A lower bound worked in full for SCHCHO with C1–C2 at 2.5 Å, (4e, 4o)

The model geometry is planar Cs, with these bond lengths in Å: C1–S 1.61; C1–C2 1.49; C2–O 1.20; C1–H1 1.10; C2–H2 1.11. Angles: S–C1–C2 122°, O–C2–C1 122°, H1–C1–C2 115°, H2–C2–C1 115°. Dihedral: S–C1–C2–O 180°. From there C1–C2 is set to 2.5 Å, the pieces moving rigidly. H is the Coulomb Hamiltonian of 4 electrons in the 4 natural orbitals of a ¹A′ CASSCF/cc-pVDZ solution, with 17 inner orbitals (15 a′, 2 a″) kept full.

Orbitals (Cs labels; main atomic weights):
1 (a″): π(C2–O); O 2p 64%, C2 2p 35%
2 (a′): σ(C1–C2); C1 2p 38%, C2 2p 29%, C2 2s 10%
3 (a′): σ*(C1–C2); C1 2p 31%, C2 2p 30%, C2 2s 12%
4 (a″): π*(C2–O); C2 2p 62%, O 2p 35%

With E_pq = Σ_σ a†_pσ a_qσ, and leaving out the constant energy of the nuclei and inner orbitals, H = Σ h_pq E_pq + ½ Σ (pq|rs)(E_pq E_rs − δ_qr E_ps). The integrals below, rounded to whole millihartrees (mEh), define this finite model, whose lower bounds say nothing about the continuum. Those not related to them by permutation symmetry are zero.
h₁₁ = −1729, h₂₂ = −1371, h₃₃ = −1241, h₄₄ = −1350, h₁₄ = −45, h₂₃ = −212
(11|11) = 587, (22|22) = 421, (33|33) = 447, (44|44) = 587, (11|22) = 291, (11|33) = 315, (11|44) = 565, (22|33) = 425, (22|44) = 323, (33|44) = 352
(12|12) = 7, (13|13) = 8, (14|14) = 180, (23|23) = 158, (24|24) = 14, (34|34) = 17
(11|14) = 107, (11|23) = 115, (12|13) = 7, (12|24) = −7, (12|34) = −7, (13|24) = −7, (13|34) = −8, (14|22) = −40, (14|23) = −17, (14|33) = −44, (14|44) = 58, (22|23) = −5, (23|33) = 7, (23|44) = 133, (24|34) = 15

Enclose its lowest singlet energy E by a trial state and a certificate short enough to check.

Energy bounds are rounded outwards (lower ones down, upper ones up), and floors on eigenvalues and the certificate's constant are rounded down. Gaps come from the printed energies.

The determinant Φ with occupations |2200⟩ has E₀ = 2h₁₁ + 2h₂₂ + (11|11) + (22|22) + 4(11|22) − 2(12|12) = −4042. These orthogonal functions have its spin:
E₃₂²Φ/2, with coupling to Φ (23|23) = 158, lies −2h₂₂ + 2h₃₃ − (22|22) + (33|33) − 4(11|22) + 4(11|33) + 2(12|12) − 2(13|13) = 380 above it
E₄₁²Φ/2, with coupling to Φ (14|14) = 180, lies −2h₁₁ + 2h₄₄ − (11|11) + (44|44) − 4(11|22) + 4(22|44) + 2(12|12) − 2(24|24) = 872 above it
E₃₁²E₄₂²Φ/4, with coupling to Φ 0
On Φ and these, H − E₀ has the lower triangle [0; 158, 380; 180, 0, 872; 0, 180, 158, 1268]. The coefficients 1, −0.36, −0.2, 0.07 give E ≤ −4042 − 108.9148/1.1745 ≤ −4134.73. Full CI, which is numerically exact, gives E ≤ −4135.805, so the correlation energy E₀ − E is 93.805 mEh.

On 4 electrons, H is a sum over pairs of K = (h + h′)/3 + v, where h and h′ act on the pair's two electrons and v is their repulsion. A singlet has on average 3 singlet and 3 triplet pairs. Each costs at least K's lowest eigenvalue for its spin (the D condition). The normalized pair 11 has 2×(−1729)/3 + 587 = −565.7, and 12 has (−1729 − 1371)/3 + 291 ± 7. Here are K's blocks, as rounded lower triangles, each with a floor on its eigenvalues that was proved by exact elimination.
Singlet 11, 14, 22, 23, 33, 44: [−565.7; 130.1, −281.3; 7.0, −9.9, −493.0; 9.9, −14.0, −107.0, −287.7; 8.0, −11.3, 158.0, −90.0, −380.3; 180.0, 60.8, 14.0, 21.2, 17.0, −313.0] ≥ −680.1
Singlet 12, 13, 24, 34: [−735.3; 51.3, −667.0; −62.0, −24.0, −570.0; −24.0, −67.0, 77.3, −494.7] ≥ −775.1
Triplet 12, 13, 24, 34: [−749.3; 37.3, −683.0; 48.0, 10.0, −598.0; 10.0, 51.0, 47.3, −528.7] ≥ −777.1
Triplet 14: at least −641.4
Triplet 23: at least −603.7
So E ≥ −3×775.1 − 3×777.1 = −4656.6, a gap of 555% of the correlation energy.

Holes give the Q condition. The full shell has the Fock elements F₁₁ = −1729 + 587 + 2×291 − 7 + 2×315 − 8 + 2×565 − 180 = 1005, F₂₂ = −1371 + 421 + 2×291 − 7 + 2×425 − 158 + 2×323 − 14 = 949, F₃₃ = −1241 + 447 + 2×315 − 8 + 2×425 − 158 + 2×352 − 17 = 1207, F₄₄ = −1350 + 587 + 2×565 − 180 + 2×323 − 14 + 2×352 − 17 = 1506, F₁₄ = −33 and F₂₃ = 264, and the energy tr(h + F) = −1024. Its 4 holes have −F for h and the same repulsion, and form 3 singlet and 3 triplet pairs.
Singlet 11, 14, 22, 23, 33, 44: [−83.0; 166.9, −92.0; 7.0, −9.9, −211.7; 9.9, −14.0, −131.5, −135.7; 8.0, −11.3, 158.0, −114.6, −357.7; 180.0, 97.6, 14.0, 21.2, 17.0, −417.0] ≥ −501.4
Singlet 12, 13, 24, 34: [−353.3; 34.0, −414.3; −36.0, −24.0, −481.3; −24.0, −41.0, 60.0, −535.3] ≥ −577.3
Triplet 12, 13, 24, 34: [−367.3; 20.0, −430.3; 22.0, 10.0, −509.3; 10.0, 25.0, 30.0, −569.3] ≥ −584.3
Triplet 14: −452.0
Triplet 23: at least −451.7
So E ≥ −1024 − 3×577.3 − 3×584.3 = −4508.8, a gap of 398%.

Subtracting squares first does better. Let γ_pq = ⟨E_pq⟩ and Γ_pq,rs = Σ_στ ⟨a†_pσ a†_qτ a_sτ a_rσ⟩ = Γ_qp,sr = Γ_rs,pq in a real state, so that ⟨H⟩ = Σ h_pq γ_pq + ½ Σ (pr|qs) Γ_pq,rs. ‖B‖² is ⟨B†B⟩ summed over any spin components, P†_pq = a†_p↑a†_q↓ + a†_q↑a†_p↓ (one term if p = q), and σ_pq = a†_p σ a_q with Pauli's matrices.
s₁ = ‖P†₁₁ + 0.31P†₁₄ + 0.21P†₄₄‖² = 1.2363 − 1.0961γ₁₁ − 0.1402γ₄₄ − 0.7502γ₁₄ + 0.5Γ₁₁,₁₁ + 0.0961Γ₁₄,₁₄ + 0.0961Γ₁₄,₄₁ + 0.02205Γ₄₄,₄₄ + 0.62Γ₁₁,₁₄ + 0.21Γ₁₁,₄₄ + 0.1302Γ₁₄,₄₄
s₂ = ‖σ₁₁ − 0.08σ₂₃‖² = 3γ₁₁ + 0.0192γ₃₃ − 3Γ₁₁,₁₁ − 0.0128Γ₂₃,₂₃ − 0.0064Γ₂₃,₃₂ + 0.16Γ₁₂,₁₃ + 0.32Γ₁₂,₃₁
s₃ = ‖P†₂₂ − 0.38P†₂₃ + 0.35P†₃₃‖² = 1.4113 − 1.1444γ₂₂ − 0.2669γ₃₃ + 1.026γ₂₃ + 0.5Γ₂₂,₂₂ + 0.1444Γ₂₃,₂₃ + 0.1444Γ₂₃,₃₂ + 0.06125Γ₃₃,₃₃ − 0.76Γ₂₂,₂₃ + 0.35Γ₂₂,₃₃ − 0.266Γ₂₃,₃₃
s₄ = ‖σ₂₂ + 0.23σ₁₄‖² = 3γ₂₂ + 0.1587γ₄₄ − 0.1058Γ₁₄,₁₄ − 0.0529Γ₁₄,₄₁ − 3Γ₂₂,₂₂ − 0.92Γ₁₂,₂₄ − 0.46Γ₁₂,₄₂
s₅ = ‖E₁₄ + 0.22E₄₁ − 0.14E₂₃ − 0.11E₃₂‖² = 0.0484γ₁₁ + 0.0121γ₂₂ + 0.0196γ₃₃ + γ₄₄ + 1.0484Γ₁₄,₄₁ + 0.0317Γ₂₃,₃₂ + 0.44Γ₁₁,₄₄ − 0.2816Γ₁₂,₄₃ − 0.3284Γ₁₃,₄₂ + 0.0308Γ₂₂,₃₃
s₆ = ‖σ₄₄ + 0.37σ₃₃‖² = 0.4107γ₃₃ + 3γ₄₄ − 0.4107Γ₃₃,₃₃ − 0.74Γ₃₄,₃₄ − 1.48Γ₃₄,₄₃ − 3Γ₄₄,₄₄
s₇ = ‖P†₁₁ + 0.62P†₂₂‖² = 1.3844 − γ₁₁ − 0.3844γ₂₂ + 0.5Γ₁₁,₁₁ + 0.1922Γ₂₂,₂₂ + 0.62Γ₁₁,₂₂
s₈ = ‖E₂₃ + 0.35E₃₂ + 0.18E₁₄ − 0.02E₄₁‖² = 0.0004γ₁₁ + 0.1225γ₂₂ + γ₃₃ + 0.0324γ₄₄ + 0.0328Γ₁₄,₄₁ + 1.1225Γ₂₃,₃₂ − 0.0072Γ₁₁,₄₄ + 0.086Γ₁₂,₄₃ + 0.346Γ₁₃,₄₂ + 0.7Γ₂₂,₃₃
s₉ = ‖σ₃₃ − 0.37σ₄₄‖² = 3γ₃₃ + 0.4107γ₄₄ − 3Γ₃₃,₃₃ + 0.74Γ₃₄,₃₄ + 1.48Γ₃₄,₄₃ − 0.4107Γ₄₄,₄₄

In ⟨H⟩ − 409s₁ − 37.1s₂ − 235s₃ − 8s₄ − 77s₅ − 16.2s₆ − 3.9s₇ − 5s₈ − 0.8s₉, these coefficients change:
constant: −1.2363×409 − 1.4113×235 − 1.3844×3.9 ≥ −842.71
γ₁₁: −1729 + 1.0961×409 − 3×37.1 − 0.0484×77 + 3.9 − 0.0004×5 ≈ −1391.82
γ₂₂: −1371 + 1.1444×235 − 3×8 − 0.0121×77 + 0.3844×3.9 − 0.1225×5 ≈ −1126.11
γ₃₃: −1241 − 0.0192×37.1 + 0.2669×235 − 0.0196×77 − 0.4107×16.2 − 5 − 3×0.8 ≈ −1194.55
γ₄₄: −1350 + 0.1402×409 − 0.1587×8 − 77 − 3×16.2 − 0.0324×5 − 0.4107×0.8 ≈ −1420.02
γ₁₄: −90 + 0.7502×409 ≈ 216.83
γ₂₃: −424 − 1.026×235 = −665.11
Γ₁₁,₁₁: 293.5 − 0.5×409 + 3×37.1 − 0.5×3.9 = 198.35
Γ₁₄,₁₄: 565 − 0.0961×409 + 0.1058×8 ≈ 526.54
Γ₁₄,₄₁: 180 − 0.0961×409 + 0.0529×8 − 1.0484×77 − 0.0328×5 ≈ 60.23
Γ₂₂,₂₂: 210.5 − 0.5×235 + 3×8 − 0.1922×3.9 ≈ 116.25
Γ₂₃,₂₃: 425 + 0.0128×37.1 − 0.1444×235 ≈ 391.54
Γ₂₃,₃₂: 158 + 0.0064×37.1 − 0.1444×235 − 0.0317×77 − 1.1225×5 ≈ 116.25
Γ₃₃,₃₃: 223.5 − 0.06125×235 + 0.4107×16.2 + 3×0.8 ≈ 218.16
Γ₃₄,₃₄: 352 + 0.74×16.2 − 0.74×0.8 ≈ 363.4
Γ₃₄,₄₃: 17 + 1.48×16.2 − 1.48×0.8 ≈ 39.79
Γ₄₄,₄₄: 293.5 − 0.02205×409 + 3×16.2 + 0.4107×0.8 ≈ 333.41
Γ₁₁,₁₄: 214 − 0.62×409 = −39.58
Γ₁₁,₂₂: 7 − 0.62×3.9 ≈ 4.58
Γ₁₁,₄₄: 180 − 0.21×409 − 0.44×77 + 0.0072×5 ≈ 60.27
Γ₁₂,₁₃: 230 − 0.16×37.1 ≈ 224.06
Γ₁₂,₂₄: −14 + 0.92×8 = −6.64
Γ₁₂,₃₁: 14 − 0.32×37.1 ≈ 2.13
Γ₁₂,₄₂: −80 + 0.46×8 = −76.32
Γ₁₂,₄₃: −34 + 0.2816×77 − 0.086×5 ≈ −12.75
Γ₁₃,₄₂: −34 + 0.3284×77 − 0.346×5 ≈ −10.44
Γ₁₄,₄₄: 116 − 0.1302×409 ≈ 62.75
Γ₂₂,₂₃: −10 + 0.76×235 = 168.6
Γ₂₂,₃₃: 158 − 0.35×235 − 0.0308×77 − 0.7×5 ≈ 69.88
Γ₂₃,₃₃: 14 + 0.266×235 = 76.51
Sharing each, unrounded, among its equal moments gives new integrals, and a new K.
Singlet 11, 14, 22, 23, 33, 44: [−531.18; 23.12, −350.51; 4.58, −9.90, −518.24; 9.90, −14.00, −37.55, −265.76; 8.00, −11.31, 69.88, −102.67, −360.05; 60.27, 95.48, 14.00, 21.21, 17.00, −279.86] ≥ −545.28
Singlet 12, 13, 24, 34: [−541.31; 2.24, −539.13; −5.34, −12.22, −511.71; −13.37, −15.86, 37.15, −468.34] ≥ −544.00
Triplet 12, 13, 24, 34: [−555.31; 0.12, −555.13; −1.30, −1.78, −539.71; −0.63, −0.14, 7.15, −547.92] ≥ −555.46
Triplet 14: at least −470.97
Triplet 23: at least −498.27
So E ≥ −842.71 − 3×545.28 − 3×555.46 = −4144.93, a gap of 9.7%, and with the short trial state −4144.93 ≤ E ≤ −4134.73.

What each square buys, with the weights optimized afresh each time:
square | E ≥ with those up to it | E ≥ with all but it
s₁ | −4374 | −4383
s₂ | −4314.2 | −4337
s₃ | −4179.5 | −4293.8
s₄ | −4168.5 | −4169.0
s₅ | −4152.1 | −4161.7
s₆ | −4147.9 | −4147.9
s₇ | −4143.6 | −4147.5
s₈ | −4143.2 | −4143.3
s₉ | −4143.2 | −4143.2

A semidefinite program over all squares of aa, a†a† and a†a (DQG) certifies −4137.352 (a gap of 1.6%, in 0.04 s). Adding T1 and T2′, the sums of two squares of cubic operators whose three-electron terms cancel, gives −4135.816 (a gap of 0.012%, in 0.09 s).